Sturmian bounds for LiH₁₆¹⁸⁺ as a capped octagonal prism

Nuclei 1–8 (charge 1) are at height z = 0.3, 0.65 from the z axis, at azimuths 0°, 45°, …, 315°; nuclei 9–16 (charge 1) are at height z = −0.3, 0.65 from the z axis, at azimuths 0°, 45°, …, 315°; nucleus 17 (charge 3) is at (0,0,0.6). They are held fixed. An electron in ℝ³, at distances r₁, …, r₁₇ from them, has H = −½Δ − 1/r₁ − … − 1/r₁₆ − 3/r₁₇ in atomic units. We enclose its ground energy E.

Bounds are rounded outwards (lower ones down, upper ones up), and the ratios Mv/v up for E's lower bound and down for its upper one. Gaps and percentages of −E come from the printed bounds.

The point group C₈v makes the sites within {1–8} and {9–16} equivalent. The table gives the distances Rᵢⱼ, the potential of the other charges Zⱼ, and ⟨H⟩ (rounded up) in each nucleus's own 1s orbital. Distances, overlaps and matrices are shown rounded, but used unrounded.
site | to 1–8 | to 9–16 | to 17 | Σ Zⱼ/Rᵢⱼ | 1s energy
1 | 0.497 (×2), 0.919 (×2), 1.20 (×2), 1.3 | 0.6, 0.779 (×2), 1.10 (×2), 1.34 (×2), 1.43 | 0.716 | 21.1 | −13.9
9 | 0.6, 0.779 (×2), 1.10 (×2), 1.34 (×2), 1.43 | 0.497 (×2), 0.919 (×2), 1.20 (×2), 1.3 | 1.11 | 19.6 | −13.5
17 | 0.716 (×8) | 1.11 (×8) | – | 18.4 | −22.3
Site 17 gives E ≤ −22.3, and merging all 19 units of charge gives E ≥ −180.5.

In the inner product of −½Δ + k²/2, k/rᵢ = Σₙ Pᵢₙ/n, where Pᵢₙ projects on the n² Sturmians of shell n about site i (hydrogen orbitals, all with exponent k). So H ≥ −k²/2 exactly when K = Σ ZᵢPᵢₙ/n is at most k (Birman–Schwinger). Past shell N, replacing 1/n by 1/(N+1) raises K and gives a lower bound on E, while replacing it by 0 gives an upper bound. As Σₙ Pᵢₙ = 1, either leaves a finite matrix.

For N = 1, K ≤ 9.5 + ½Σ ZᵢPᵢ₁, and that sum's nonzero eigenvalues are those of Mᵢⱼ = S(Rᵢⱼ)Zⱼ, with the overlap S(R) = (1+kR)e^(−kR). For a positive v, the top one lies between the least and greatest (Mv)ᵢ/vᵢ (Collatz–Wielandt). At k = 11.2, S(0.497) = 0.025, S(0.6) = 0.0093, S(0.716) = 0.0030, S(0.779) = 0.0016 and the rest are under 0.0005. Here are M, with its columns summed over equivalent sites, and a v:
M | 1–8 | 9–16 | 17 | v | Mv/v
1 | 1.051 | 0.013 | 0.009 | 1 | 1.073
9 | 0.013 | 1.051 | <0.001 | 1 | 1.064
17 | 0.024 | <0.001 | 3 | 1 | 3.025
So K ≤ 9.5 + 3.025/2 ≤ 11.2, and E ≥ −62.72.
For the upper bound, K ≥ Σ ZᵢPᵢ₁. At k = 4, S(0.497) = 0.409, S(0.6) = 0.308, S(0.716) = 0.220, S(0.779) = 0.182, S(0.919) = 0.118, S(1.10) = 0.067, S(1.11) = 0.064, S(1.20) = 0.048, S(1.3) = 0.034, S(1.34) = 0.030 and S(1.43) = 0.022. Here are M, with its columns summed over equivalent sites, and a v:
M | 1–8 | 9–16 | 17 | v | Mv/v
1 | 2.183 | 0.888 | 0.661 | 3 | 4.098
9 | 0.888 | 2.183 | 0.192 | 2 | 4.092
17 | 1.764 | 0.513 | 3 | 6 | 4.052
So K reaches 4.052 ≥ 4, and E ≤ −8.

More shells, with k tuned, give these bounds in interval arithmetic. Only functions invariant under C₈v are needed, as the ground state is positive.
N | functions | tail 19/(N+1) | lower | upper | gap/(−E) | time
1 | 3 | 19/2 | −60.6 | −8.1 | 218% | 20 ms
2 | 11 | 19/3 | −34.9 | −13.6 | 88% | 20 ms
3 | 26 | 19/4 | −26.5 | −18.6 | 33% | 20 ms
4 | 50 | 19/5 | −24.7 | −22.0 | 11% | 20 ms
6 | 133 | 19/7 | −24.19 | −23.90 | 1.2% | 30 ms
8 | 276 | 19/9 | −24.13 | −24.01 | 0.50% | 70 ms
12 | 816 | 19/13 | −24.093 | −24.059 | 0.14% | 0.7 s
16 | 1804 | 19/17 | −24.086 | −24.071 | 0.062% | 3.4 s
From N = 8 to 16 the gap falls like N^−3.0. The upper bound passes site 17's −22.3 by N = 6. An uncertified Ritz calculation in 555 Gaussians gives −24.079.

A cut only misprices the weight beyond it. Here, uncertified, are the N = 16 trial state's weights ⟨Pᵢₙ⟩ in percent, the Gaussians' ⟨1/rᵢ⟩ = −∂E/∂Zᵢ, and the same derivative of the N = 2 lower bound.
site | n=1 | 2 | 3 | 4 | 5 | 6 | n>6 | ⟨1/rᵢ⟩ | at N=2
1 | 5.1 | 20.3 | 35.2 | 27.7 | 8.7 | 1.4 | 1.6 | 1.48 | 2.76
9 | 1.5 | 8.0 | 21.5 | 31.6 | 24.5 | 8.3 | 4.6 | 1.12 | 2.73
17 | 35.8 | 34.7 | 21.3 | 7.1 | 0.9 | 0.1 | 0.1 | 2.56 | 8.16
So ⟨−½Δ⟩ ≈ −24.08 + 8×1.48 + 8×1.12 + 3×2.56 ≈ 4.4. Cutting only some sites from 12 shells to 2 drops the lower bound from −24.10 to −28.52 for {9–16} (18% of −E), −25.83 for {1–8} (7.2%) and −24.21 for {17} (0.46%).

Multiplying every length by t, at N = 12, with the nuclear repulsion U ≥ 190.1/t:
t | E | gap/(−E) | E + U at least
0.25 | [−68.5555, −68.5470] | 0.012% | 691
0.5 | [−41.839, −41.825] | 0.033% | 338
0.75 | [−30.426, −30.405] | 0.069% | 223
1 | [−24.093, −24.059] | 0.14% | 166
1.25 | [−20.093, −20.036] | 0.28% | 131
1.5 | [−17.375, −17.280] | 0.55% | 109
2 | [−14.04, −13.79] | 1.8% | 81.0
E rises with t (Lieb–Simon), so each row's lower bound holds out to the next, starting from −180.5 at t = 0. That keeps E + U above Li²⁺'s −4.5 for all t ≤ 2.